Anticommutation bounds for the Kitaev–Γ model on a ring of 4 with a dangling site on each vertex

With Pauli matrices X, Y, Z on 8 sites, H is the sum of
−XᵢXⱼ + YᵢZⱼ + ZᵢYⱼ on i–j = 1–4, 2–6, 3–7
−YᵢYⱼ + XᵢZⱼ + ZᵢXⱼ on i–j = 1–2, 3–4
−ZᵢZⱼ + XᵢYⱼ + YᵢXⱼ on i–j = 1–5, 2–3, 4–8
Bound its lowest eigenvalue E₀.

Bounds, including those on the stars' eigenvalues, are rounded outwards (lower ones down, upper ones up). Percentages come from the printed bounds.

The 24 terms alone give E₀ ≥ −24×1 = −24. If strings P anticommute in pairs, (Σ cP)² = Σ c². Split H into such groups, and add up their minima:
  −X₁X₄ + Z₁X₂ + Y₁X₅ ≥ −√3
  Y₁Z₄ + Z₃X₄ + Y₄X₈ ≥ −√3
  Z₁Y₄ − Y₁Y₂ + X₁Y₅ ≥ −√3
  Y₂Z₆ + X₁Z₂ + X₂Y₃ ≥ −√3
  Y₃Z₇ + X₃Z₄ − Z₂Z₃ ≥ −√3
  Z₃Y₇ − Y₃Y₄ + Y₂X₃ ≥ −√3
  the 6 terms left, one by one, ≥ −6
So E₀ ≥ −6×√3 − 6×1 ≥ −16.393.

Halving some terms between two groups does better:
  −0.5X₁X₄ − 0.5Y₁Y₂ − Z₁Z₅ ≥ −√1.5
  −0.5X₁X₄ + 0.5X₃Z₄ + Y₄X₈ ≥ −√1.5
  0.5Y₁Z₄ + 0.5Z₁X₂ + X₁Y₅ ≥ −√1.5
  0.5Y₁Z₄ − 0.5Y₃Y₄ + X₄Y₈ ≥ −√1.5
  0.5Z₁Y₄ + 0.5X₁Z₂ + Y₁X₅ ≥ −√1.5
  0.5Z₁Y₄ + 0.5Z₃X₄ − Z₄Z₈ ≥ −√1.5
  −X₂X₆ − 0.5Y₁Y₂ − 0.5Z₂Z₃ ≥ −√1.5
  Y₂Z₆ + 0.5X₁Z₂ + 0.5X₂Y₃ ≥ −√1.5
  Z₂Y₆ + 0.5Z₁X₂ + 0.5Y₂X₃ ≥ −√1.5
  −X₃X₇ + 0.5Z₃X₄ + 0.5X₂Y₃ ≥ −√1.5
  Y₃Z₇ + 0.5X₃Z₄ − 0.5Z₂Z₃ ≥ −√1.5
  Z₃Y₇ − 0.5Y₃Y₄ + 0.5Y₂X₃ ≥ −√1.5
So E₀ ≥ −12×√1.5 ≥ −14.697.

Or split H into stars, each with half of each of one site's bonds. Their lowest eigenvalues are at least −2.501 for {1,2,3,4} and −1.5 for {5,6,7,8}, so E₀ ≥ −16.004.

From above, take a stabilizer state with X₂X₆ = X₃X₇ = Z₁Z₅ = Z₄Z₈ = +1 and Y₂Z₆ = Y₃Z₇ = X₁Y₅ = X₄Y₈ = −1. Then Z₂Y₆ = X₂X₆·Y₂Z₆ = −1, Z₃Y₇ = X₃X₇·Y₃Z₇ = −1, Y₁X₅ = Z₁Z₅·X₁Y₅ = −1 and Y₄X₈ = Z₄Z₈·X₄Y₈ = −1. The other 12 terms average 0, as each anticommutes with one of these (X₁X₄ with Z₁Z₅, Y₁Z₄ with Z₁Z₅, Z₁Y₄ with X₁Y₅, Y₁Y₂ with X₂X₆, X₁Z₂ with X₂X₆, Z₁X₂ with Y₂Z₆, Y₃Y₄ with X₃X₇, X₃Z₄ with Y₃Z₇, …). So E₀ ≤ −12×1 = −12.

Diagonalization certifies −13.70971 ≤ E₀ ≤ −13.70970. Relative to that upper bound, the groups are 7.2% off, the stars 17% and the stabilizer state 12%. A moment bound minimizes ⟨H⟩ requiring only ⟨O†O⟩ ≥ 0, for O in the span of 1 and:
  the 24 single Paulis (44 moments after symmetry): E₀ ≥ −21.657, 58% off
  the 24 terms, knowing only which anticommute (Lovász): E₀ ≥ −14.697, 7.2% off
  the terms, with their true products (103 moments): E₀ ≥ −14.231, 3.8% off
  + all strings on a site or bond (209 moments): E₀ ≥ −13.815, 0.77% off
  + products of touching terms (719 moments, 0.7 s): E₀ ≥ −13.70971, <0.001% off
  + products of any two terms (1466 moments, 5 s): E₀ ≥ −13.70971, <0.001% off

Uncertified means of each type of term:
term | Lovász | last relaxation | a ground state
XX | 0.680 | 0.675 | 0.675
YZ | −0.680 | −0.654 | −0.654
ZY | −0.680 | −0.673 | −0.673
YY | 0.408 | 0.263 | 0.263
XZ | −0.408 | −0.294 | −0.294
ZX | −0.408 | −0.294 | −0.294
ZZ | 0.680 | 0.675 | 0.675
XY | −0.680 | −0.673 | −0.673
YX | −0.680 | −0.654 | −0.654